Bounds from closed walks for the Hubbard model on the square lattice at n = 1

Spin-½ electrons move on an infinite two-dimensional lattice. The bond vectors, in the lattice basis, are (1,0), (0,1). Each site has four bonds.

  H = −Σ_bonds t T_ij + Σ_sites U d_i,

with T_ij = Σ_σ (c†_iσ c_jσ + h.c.), n_i = n_i↑ + n_i↓ and d_i = n_i↑ n_i↓. Here t = 1 and U = 8. There is n = 1 electron per site, and e is the ground-state energy per site. What do closed walks prove about e and ⟨d⟩?

Bounds are rounded outwards (lower ones down, upper ones up). Gaps come from the printed bounds.

The Langer–Mattis bound. The lattice is bipartite, so averaging over particle–hole conjugation makes every ⟨n_iσ⟩ = ½. Then b_iσ = (2n_i,−σ − 1)c_iσ has {b, b†} = 1 and ⟨{c, b†}⟩ = 0, so c and b obey Pauli's principle as two orbitals would. Since d = (c†b + b†c)/4 + n_σ/2, H is quadratic in them apart from U/4 per site, and a level ε of the hopping matrix gives the block [[ε, 1], [1, 0]] for each spin. Filling the negative levels gives
  e ≥ 2 − avg √(ε² + 4),
where avg is the mean over that matrix's spectrum. The Fermi sea in a staggered magnetic field ±Δ has ⟨d_i⟩ = ¼ − m_i², m_i being its staggered shift of ⟨n_i↑⟩. With |U|m² ≥ 2Δm − Δ²/|U|,
  e ≤ 2 + Δ²/8 − avg √(ε² + Δ²).

The band is ε = −2 cos k₁ − 2 cos k₂. Let w count the walks of j steps to each site. Then Σw², averaged over the start, is M_2j = avg ε^2j.
  From the origin, by j:
    1: 1 on (−1,0), (0,−1), (0,1), (1,0). Σw² = 4.
    2: 4 on (0,0); 2 on (−1,−1), (−1,1), (1,−1), (1,1); 1 on (−2,0), (0,−2), (0,2), (2,0). Σw² = 36.
    3: 9 on (−1,0), (0,−1), (0,1), (1,0); 3 on (−2,−1), (−2,1), (−1,−2), (−1,2), (1,−2), (1,2), (2,−1), (2,1); 1 on (−3,0), (0,−3), (0,3), (3,0). Σw² = 400.
    4: 36 on (0,0); 24 on 4 sites; 16 on 4 sites; 6 on 4 sites; 4 on 8 sites; 1 on 4 sites. Σw² = 4900.
    5: 100 on 4 sites; 50 on 8 sites; 25 on 4 sites; 10 on 8 sites; 5 on 8 sites; 1 on 4 sites. Σw² = 63504.
    6: 400 on (0,0); 300 on 4 sites; 225 on 4 sites; 120 on 4 sites; 90 on 8 sites; 36 on 4 sites; 20 on 4 sites; 15 on 8 sites; 6 on 8 sites; 1 on 4 sites. Σw² = 853776.
So M_2 = 4, M_4 = 36, M_6 = 400, M_8 = 4900, M_10 = 63504 and M_12 = 853776.

In x = ε², the square root has negative even derivatives and positive odd ones. So Gauss's quadrature overestimates its mean, and Radau's, with an extra node at x = 0, underestimates it.
  One Gauss node, at M_2: e ≥ 2 − √(4 + 4) ≥ −0.8285.
  One Radau node, at M_4/M_2 = 9 with weight M_2²/M_4 = 4/9, and Δ = 3.6: 2 + 1.62 − (5/9) × 3.6 − (4/9)√(9 + 12.96) gives e ≤ −0.4627.
More nodes are zeros of the orthogonal polynomials P_(j+1) = εP_j − a_j P_(j−1), with a_j = 4, 5, 3.8, 409/95, 30095/7771, ≈4.1692. Numbers marked ≈ are rounded from exact fractions, which the later steps use. An equation with ≈ has rounded coefficients, and the nodes solve the exact one. Each sum is of weight × square root, and its bound is certified from unrounded values.
  Gauss, to M_6: 5x² − 64x + 76 = 0 at 1.32457 and 11.47543; 0.73643 × 2.30750 + 0.26357 × 3.93388 ≈ 2.73616, so e ≥ −0.7362.
  Radau, to M_8, Δ = 3.6: 19x² − 325x + 1025 = 0 at 4.17084 and 12.93443; 0.39903 × 3.60000 + 0.43056 × 4.13894 + 0.17041 × 5.08866 ≈ 4.08573, so e ≤ −0.4657.
  Gauss, to M_10: 409x³ − 8580x² + 42339x − 24076 = 0 at 0.65216, 6.55429 and 13.77155; 0.58063 × 2.15689 + 0.29846 × 3.24874 + 0.12091 × 4.21563 ≈ 2.73169, so e ≥ −0.7317.
  Radau, to M_12, Δ = 3.6: x³ − 25.147x² + 174.83x − 283.78 ≈ 0 at 2.333967, 8.487277 and 14.325956; 0.316254 × 3.600000 + 0.377862 × 3.910750 + 0.216487 × 4.631120 + 0.089397 × 5.223596 ≈ 4.085789, so e ≤ −0.4657.
Walks of 16, 24 or 32 steps give −0.7314 ≤ e ≤ −0.4657, in <0.1 s. By Radau's rule the lower formula is at most −0.7313.

Anderson's bound instead spreads one cell of H − μN over equivalent terms of an operator h on the sites 01 02 10 11 12 21, numbered from 1, and takes its lowest level over all particle numbers. Sites are named by position, so 10 is the site at (1,0). The best weights, at μ = 3.83, round to
  h = −0.23(T_12 + T_25)/2 − 1.01(T_14 + T_45)/2 − 0.76(T_34 + T_46)/2 + 1.36(d_1 + d_5)/2 + 0.37 d_2 + 0.28(d_3 + d_6)/2 + 5.99 d_4 − 0.63(n_1 + n_5)/2 − 0.15 n_2 − 0.08(n_3 + n_6)/2 − 2.97 n_4.
With 0, 1, 2, … electrons the lowest levels are about 0.00, −3.24, −4.06, −4.30, −4.49, −4.601, −4.620, −4.54, −4.37, −4.11, −3.83, −2.95, 0.34. The proved minimum gives e ≥ −4.6196 + 3.83 = −0.7896. A separate certificate, not shown, has less rounded coefficients, and its own minimum over all particle numbers gives −0.7895.
Below, U varies, and the best bounds' gap is relative to |upper bound|.
U | Langer–Mattis | cluster | upper bound | gap
2 | −1.2606 | −1.5616 | −1.1380 | 11%
4 | −1.0256 | −1.2324 | −0.7970 | 29%
8 | −0.7314 | −0.7895 | −0.4657 | 57%
16 | −0.4466 | −0.3958 | −0.2451 | 61%
32 | −0.2419 | −0.1813 | −0.1243 | 46%
The cluster is better at U = 16 and 32. At large U the two formulas tend to −8/|U| and −4/|U|.

Thus, at U = 8, −0.7314 ≤ e ≤ −0.4657. The lower bound comes from walks of 32 steps, by a separate certificate that is not shown. Since e is concave in U with slope ⟨d⟩, the chord to U = 32 gives ⟨d⟩ ≥ (−0.1813 + 0.4657)/24 ≥ 0.011, and that to U = 2 gives ⟨d⟩ ≤ (−0.4657 + 1.2606)/6 ≤ 0.133. Uncertified, the lower formula's slope is 0.055, and a matrix-product state with about the energy of the upper bound has 0.047.